A one-dimensional complex A₄B with contact forces

The real line holds four bosons A of mass 5 and charge −1 and one particle B of mass 9 and charge 4. H = Σpᵢ²/2mᵢ + Σgᵢⱼδ(xᵢ − xⱼ) over ten pairs (ħ = 1), with the charges' products g(AA) = 1 and g(AB) = −4. Is A₄B stable, and where is the bottom E of its spectrum?

Decimal bounds, including those on the margin of stability, are rounded outwards (lower ones down, upper ones up). Percentages come from the printed bounds.

A pair of reduced mass μ has the cusp exp(−κ|x|), with κ = −μg: κ(AA) = −1 × 5/2 = −5/2 and κ(AB) = 4 × 45/14 = 90/7. So AB is bound at −½ × 90/7 × 4 = −180/7.

Hall–Post: the internal kinetic energy is the sum of the pairs' relative ones with weights (mᵢ + mⱼ)/29, and each weight divides that pair's energy. Dropping the AA repulsion leaves E ≥ −4 × (180/7)/(14/29) = −10440/49 ≥ −213.0613.

Barta: E is at least the least Hψ/ψ of any positive ψ. The product ψ of the ten cusps cancels every δ, and decays in each gap at the rate a = Σκ of the pairs spanning it. With vᵢ = −∂ᵢ ln ψ/mᵢ, the three orderings up to reflection have
ordering | a | v | Hψ/ψ = −Σ½mv² | probability
AAAAB | 75/14, 110/7, 435/14, 360/7 | −15/14, −29/14, −43/14, −57/14, 40/7 | −1125/392 − 4205/392 − 9245/392 − 16245/392 − 7200/49 = −22105/98 | 11/221
AAABA | 75/14, 110/7, 435/14, 75/14 | −15/14, −29/14, −43/14, 20/7, 15/14 | −1125/392 − 4205/392 − 9245/392 − 1800/49 − 1125/392 = −1075/14 | 528/1105
AABAA | 75/14, 110/7, 110/7, 75/14 | −15/14, −29/14, 0, 29/14, 15/14 | −1125/392 − 4205/392 − 4205/392 − 1125/392 = −2665/98 | 522/1105
The least value, in AAAAB, proves E ≥ −22105/98 ≥ −225.5613. The probabilities go as 1/Πa, halved for AABAA with no separate mirror image, and averaging gives E ≤ −11059/182 ≤ −60.7637.

The v need not be a gradient. Squaring ∂ᵢ + mᵢvᵢ proves E ≥ −max Σ½mv² whenever the separation speeds of two neighbours, before and after their exchange, add up to at least −2g: −2 for AA and 8 for AB. The optimum rounds to this, with v reversed and negated in mirror images.
ordering | v | Σ½mv²
AAAAB | 0, −0.93, −1.93, −2.93, 3.23 | 79.8848
AAABA | −1.11, −2.11, −3.11, 1.61, 3.45 | 79.81145
AABAA | −2.28, −3.28, 0, 3.28, 2.28 | 79.784
In AAABA, for instance, AA has 2 × (−1) = −2, AB has 4.72 + 3.28 = 8 with AABAA and BA has 1.84 + 6.16 = 8 with AAAAB. Hence E ≥ −79.8848.

For an upper bound, let the rate in a gap depend freely on the two groups that it separates: a = 9.8 for A–A₃B, 41.2 for B–A₄, 21 for A₂–A₂B and 31.7 for AB–A₃.
ordering | probability, rounded to sum to 1 | v | Σ½mv² | contacts Σga
AAAAB | 0.1194 | −1.96, −2.24, −2.14, −1.9, 206/45 | 136.9 | 9.8 + 21 + 31.7 − 164.8 = −102.3
AAABA | 0.5018 | −1.96, −2.24, −2.14, 73/30, 1.96 | 69.85 | 9.8 + 21 − 126.8 − 39.2 = −135.2
AABAA | 0.3788 | −1.96, −2.24, 0, 2.24, 1.96 | 44.30 | 9.8 − 84 − 84 + 9.8 = −148.4
The unrounded entries give E ≤ −68.0970, and sums of 3, 8 and 24 such functions, with identical particles told apart and then symmetrized, give −70.5384, −71.1787 and −71.4353 (8.5 s).

Against E ≤ −71.4353, relative gaps are 198% for Hall–Post, 216% for Barta and 12% for the unrounded v, whose bound is −79.8243 (10 ms). Dropping the AA repulsion lowers that to −111.341. Uncertified, the optimum's multipliers (and the trial state) give probability 0.462 (0.496) to AAABA, 0.263 (0.338) to AABAA and 0.275 (0.166) to AAAAB, while ⟨δ⟩ is 3.54 (4.75) for AA and 11.31 (10.70) for AB.

The same bound on the fragments gives thresholds of at least −65.3437 for A + A₃B, at least −47.4847 for A₂ + A₂B, −180/7 for AB + A₃ and 0 for B + A₄. So A₄B is stable, by at least 6.0916, or about 8.5% of |E|.